Quantum energy of scalar vibrations on a two-dimensional net with coordination 2, 3, 4 and 5 at T = 1/4

The infinite net has sites A, B, C and D in each cell (r₁,r₂). The bonds are A–B, A–C, A–D(−1,0), B–B(0,1), B–D, C–D, D–D(0,1) and their translates, where a bare letter means cell 0. Each site has one displacement u, with mass 1 and a pinning energy (1/2)u². Bonds have energy ½κ(u − u′)², with κ = 1 on every bond. With ħ and Boltzmann's constant 1, bound W, the excess of the quantum over the classical mean energy per mode.

Bounds are rounded outwards (lower ones down, upper ones up), and the gaps between them come from the printed numbers.

W is the mean of g = T(y coth y − 1), y = 2√x, over the eigenvalues x = ω² of D, the matrix of force constants. As a sum of 2Tx/(x + ν²) over Matsubara frequencies ν, g(x) has derivatives of alternating sign. The absolute entries of D map the site weights (1, 1, 1, 2) to (8, 10, 6, 19), at most 10 times as much, so x ≤ 10, and pinning gives x ≥ 1.

Summing the squares in a row of Dᵏ gives the diagonal of D²ᵏ.
At A, D²: 4² + 3×1² = 19; D⁴: 19² + 10² + 9² + 7² + 2² + 6×1² = 601; D⁶: 102² + 83² + 68² + 42² + 28² + 2×16² + 15² + 2×14² + 13² + 2×3² + 6×2² + 6×1² = 25811.
At B, D²: 5² + 4×1² = 29; D⁴: 29² + 11² + 2×10² + 9² + 3×2² + 6×1² = 1261; D⁶: 185² + 102² + 2×83² + 68² + 2×33² + 26² + 4×15² + 2×14² + 4×3² + 4×2² + 8×1² = 67237.
At C, D²: 3² + 2×1² = 11; D⁴: 11² + 9² + 7² + 2² + 4×1² = 259; D⁶: 70² + 49² + 42² + 26² + 2×15² + 2×13² + 2×3² + 12×1² = 10559; D⁸: 538² + 259² + 256² + 248² + 2×166² + 2×124² + 2×56² + 2×21² + 4×19² + 4×18² + 2×16² + 2×5² + 2×4² + 6×2² + 12×1² = 579953.
At D, D²: 6² + 5×1² = 41; D⁴: 41² + 2×12² + 11² + 10² + 9² + 3×2² + 8×1² = 2291; D⁶: 300² + 2×118² + 102² + 83² + 70² + 2×33² + 28² + 2×18² + 2×16² + 3×15² + 13² + 4×3² + 4×2² + 8×1² = 145067.

For k = 0, 1, …, the moments mₖ = ⟨xᵏ⟩ begin 1, 9/2, 25, 159, 1103, 8112, 124337/2, 491030. The means of (10 − x)xᵏ begin 11/2, 20, 91, 487, 2918, 37903/2. Those of (x − 1)xᵏ begin 7/2, 41/2, 134, 944, 7009, 108113/2, and with both factors 29/2, 71, 396, 2431.

A Gauss, Radau or Lobatto rule replaces the spectrum by a few weighted nodes with the same moments up to order K, fixing none, one or both ends of x's range as nodes. The others are the roots of a polynomial that is orthogonal under the weight which vanishes at those ends. The rule integrates a Hermite interpolant of g, whose remainder has one sign, so rules with a node at 1 give lower bounds and the others upper bounds.
K = 1: Lobatto gives (11/18) g(1) + (7/18) g(10) ≈ 0.1642 + 0.5177, so W ≥ 0.681.
   Gauss gives g(9/2), so W ≤ 0.812.
K = 2: Radau gives (19/68) g(1) + (49/68) g(41/7) ≈ 0.075066 + 0.691929, so W ≥ 0.766.
   Radau gives (121/140) g(40/11) + (19/140) g(10) ≈ 0.609 + 0.181, so W ≤ 0.790.
K = 3: Lobatto gives (67/339) g(1) + 0.7292 g(142/29) + (65/888) g(10) ≈ 0.0531 + 0.6247 + 0.0974, so W ≥ 0.7752.
   Gauss, from the roots of 19x² − 186x + 362, gives 0.58911 g((93 − √1771)/19) + 0.41089 g((93 + √1771)/19) ≈ 0.3363 + 0.4451, so W ≤ 0.7814.
K = 4: Radau, from the roots of 195x² − 2228x + 5584, gives (433/3551) g(1) + 0.59856 g(3.7127) + 0.2795 g(7.713) ≈ 0.03276 + 0.42754 + 0.31825, so W ≥ 0.7785.
   Radau, from the roots of 201x² − 1717x + 2918, gives 0.47715 g(2.3411) + 0.4858 g(6.201) + 0.03702 g(10) ≈ 0.2474 + 0.4835 + 0.0493, so W ≤ 0.7802.
K = 5: Lobatto, from the roots of 1402x² − 14267x + 31570, gives 0.09431 g(1) + 0.52684 g(3.2521) + 0.35636 g(6.9241) + 0.022488 g(10) ≈ 0.02534 + 0.34403 + 0.37979 + 0.02993, so W ≥ 0.77909.
   Gauss, from the roots of 433x³ − 6528x² + 28582x − 34266, gives 0.34040 g(1.9679) + 0.4786 g(4.898) + 0.180985 g(8.21055) ≈ 0.15541 + 0.41011 + 0.21406, so W ≤ 0.77958.
K = 6: Radau, from the roots of 23558x³ − 392523x² + 1981880x − 2934060, gives 0.06279 g(1) + 0.40319 g(2.6504) + 0.395900 g(5.56017) + 0.1381214 g(8.451397) ≈ 0.016869 + 0.228377 + 0.367866 + 0.166242, so W ≥ 0.77935.
   Radau, from the roots of 31754x³ − 440223x² + 1767119x − 1953870, gives 0.28875 g(1.8294) + 0.460581 g(4.414) + 0.238646 g(7.6202) + 0.0120256 g(10) ≈ 0.12484 + 0.36890 + 0.26974 + 0.01601, so W ≤ 0.77949.

Gaps are relative to the last row's midpoint, W ≈ 0.779, and K = 9 is skipped.
K | W ≥ | W ≤ | gap/W
6 | 0.77935 | 0.77949 | 0.018%
7 | 0.779396 | 0.779436 | 0.0051%
8 | 0.7794201 | 0.7794296 | 0.0012%
10 | 0.77942401 | 0.77942488 | 0.00011%
11 | 0.77942422 | 0.77942448 | 3.3×10⁻⁵%
These rules and 20 exact moments took 0.08 s. The Wigner–Kirkwood series begins 3/2 − 20/9 + 1696/315 − 70592/4725 ≈ −10.28, with growing terms. Over a range of T, K = 8 gives:
T | W ≥ | W ≤
1 | 0.344765 | 0.344766
1/2 | 0.572902 | 0.572903
1/4 | 0.779420 | 0.779430
1/8 | 0.902338 | 0.902387
1/16 | 0.964824 | 0.964877

The derivatives of √x and ln x alternate too, so the K = 11 rules put the zero-point energy per mode at 1.0273472 ≤ ⟨ω⟩/2 ≤ 1.0273517. Applied to T ln(2 sinh y), which includes the classical T ln(ω/T), they give the whole free energy per mode, 1.0269606 ≤ f ≤ 1.0269679.